Electron capture from He⁺ (n = 2) into F⁸⁺ (n = 7)

An electron in ℝ³ has H = −½Δ − 9/r_A − 2/r_B in atomic units, with A and B fixed R apart. In ξ = (r_A+r_B)/R and η = (r_B−r_A)/R, the level 7iπ of FHe¹⁰⁺ has axial angular momentum m = 1, no node in ξ and 5 nodes in η, and 8kπ has one more in η (the names are those of the united atom). How close do their energies E come for 15 ≤ R ≤ 23?

Bounds are rounded outwards (lower ones down, upper ones up). Percentages and the tables' bounds on the gap come from the printed numbers.

A's n = 7 parabolic state with n₁ = 0, n₂ = 5 has E ≈ −81/98 − 2/R − 35/(3R²) − 1666/(27R³), and B's n = 2 state with n₂ = 0 has E ≈ −1/2 − 9/R + 27/(2R³). To order 1/R these uncertified curves meet at 7/(16/49) = 21.4, and with all their terms at 18.9. Their combinations have 5 + 0 = 5 or 6 nodes in η.

With E = −2p²/R², 2r_Ar_B(H−E) is the sum of X = −∂(ξ²−1)∂ + 1/(ξ²−1) + p²(ξ²−1) − 11Rξ on ξ > 1 and Y = −∂(1−η²)∂ + 1/(1−η²) + p²(1−η²) − 7Rη on |η| < 1. Both levels use X's lowest eigenvalue α, with Y's sixth or seventh β. Those never coincide, so 7iπ and 8kπ can't cross. As α + β grows with p and vanishes at a level, the level is above a trial energy exactly when α + β > 0 there. On Laguerre and Legendre series, X and Y are diagonal plus a sum of squares. Dropping the squares beyond a cut gives exact floors under α and β, and zeroing the coefficients beyond it gives ceilings.
At R = 18.82 and p = 13.17, 7iπ has α ≤ −169.9 and β ≤ 169.8, so α + β ≤ −0.1, and 8kπ has α ≥ −169.94 and β ≥ 170.00, so α + β ≥ 0.06. In Y, 173.4(1−η²) − 131.7η crests at η = −0.38 with the value 198.4, 28.6 above 7iπ's β ≈ 169.8, so the electron has to tunnel from B to A.

At 18.82, cuts at N Laguerre and L Legendre terms give:
N | L | 7iπ | 8kπ | apart by at least | time
2 | 14 | [−1.86, −0.97] | [−1.30, −0.90] | overlap | 8 ms
2 | 16 | [−1.044, −0.978] | [−1.008, −0.952] | overlap | 8 ms
3 | 18 | [−1.004, −0.979] | [−0.980, −0.974] | overlap | 9 ms
3 | 20 | [−0.9820, −0.9804] | [−0.9794, −0.9784] | 0.001 | 10 ms
3 | 23 | [−0.98079, −0.98058] | [−0.97888, −0.97865] | 0.0017 | 10 ms
4 | 23 | [−0.98061, −0.98059] | [−0.97868, −0.97867] | 0.00191 | 10 ms

From 15 to 23 the two trade places. The last column has each one's probability (uncertified) of being on B's side of the crest in Y's potential.
R | 7iπ | 8kπ | gap ≤ | on B
15 | [−1.106, −1.105] | [−1.043, −1.042] | 0.064 | 0.95, 0.06
18.5 | [−0.9883, −0.9882] | [−0.9834, −0.9833] | 0.0050 | 0.93, 0.07
18.7 | [−0.9832, −0.9831] | [−0.9807, −0.9806] | 0.0026 | 0.78, 0.22
18.82 | [−0.980601, −0.980600] | [−0.978672, −0.978671] | 0.00193 | 0.43, 0.57
18.9 | [−0.9793, −0.9792] | [−0.9771, −0.9770] | 0.0023 | 0.20, 0.80
19.1 | [−0.9767, −0.9766] | [−0.9723, −0.9722] | 0.0045 | 0.03, 0.97
23 | [−0.943, −0.942] | [−0.892, −0.891] | 0.052 | <0.01, >0.99

A table says nothing between its rows, but the product RE falls as R grows, by the virial theorem. So on a stretch [x, y] the gap is at least (y × 8kπ's floor at y − x × 7iπ's ceiling at x)/y. For instance,
on [21.9, 23], (21.9×0.95 − 23×0.892)/23 ≥ 0.0125;
on [21.06, 21.9], (21.06×0.957 − 21.9×0.912)/21.9 ≥ 0.00829;
on [20.45, 21.06], (20.45×0.962 − 21.06×0.928)/21.06 ≥ 0.00613;
on [18.83, 18.852], (18.83×0.98041 − 18.852×0.97804)/18.852 ≥ 0.00122;
on [18.808, 18.83], (18.808×0.98082 − 18.83×0.97848)/18.83 ≥ 0.00119;
on [18.786, 18.808], (18.786×0.98126 − 18.808×0.9789)/18.808 ≥ 0.00121;
on [15.1, 16.17], (15.1×1.101 − 16.17×1.02)/16.17 ≥ 0.00814;
on [15, 15.1], (15×1.105 − 15.1×1.041)/15.1 ≥ 0.0566.
33 stretches prove a gap of at least 0.00100, 68 stretches (1.1 s) prove 0.00180, and 128 stretches (2.2 s) prove 0.00190. So the least gap is in [0.00190, 0.00193], which fixes it to 1.6%; its top end is 0.39% of He⁺'s n = 2 binding energy.

The slopes of the two series differ by 7/R² − 23.3/R³ − 226/R⁴ = 0.0145 at R = 18.8. With that, Landau–Zener theory (no bound) gives even odds of capture in one passage at the radial speed π(0.00193)²/(2 ln 2 × 0.0145) = 0.00058.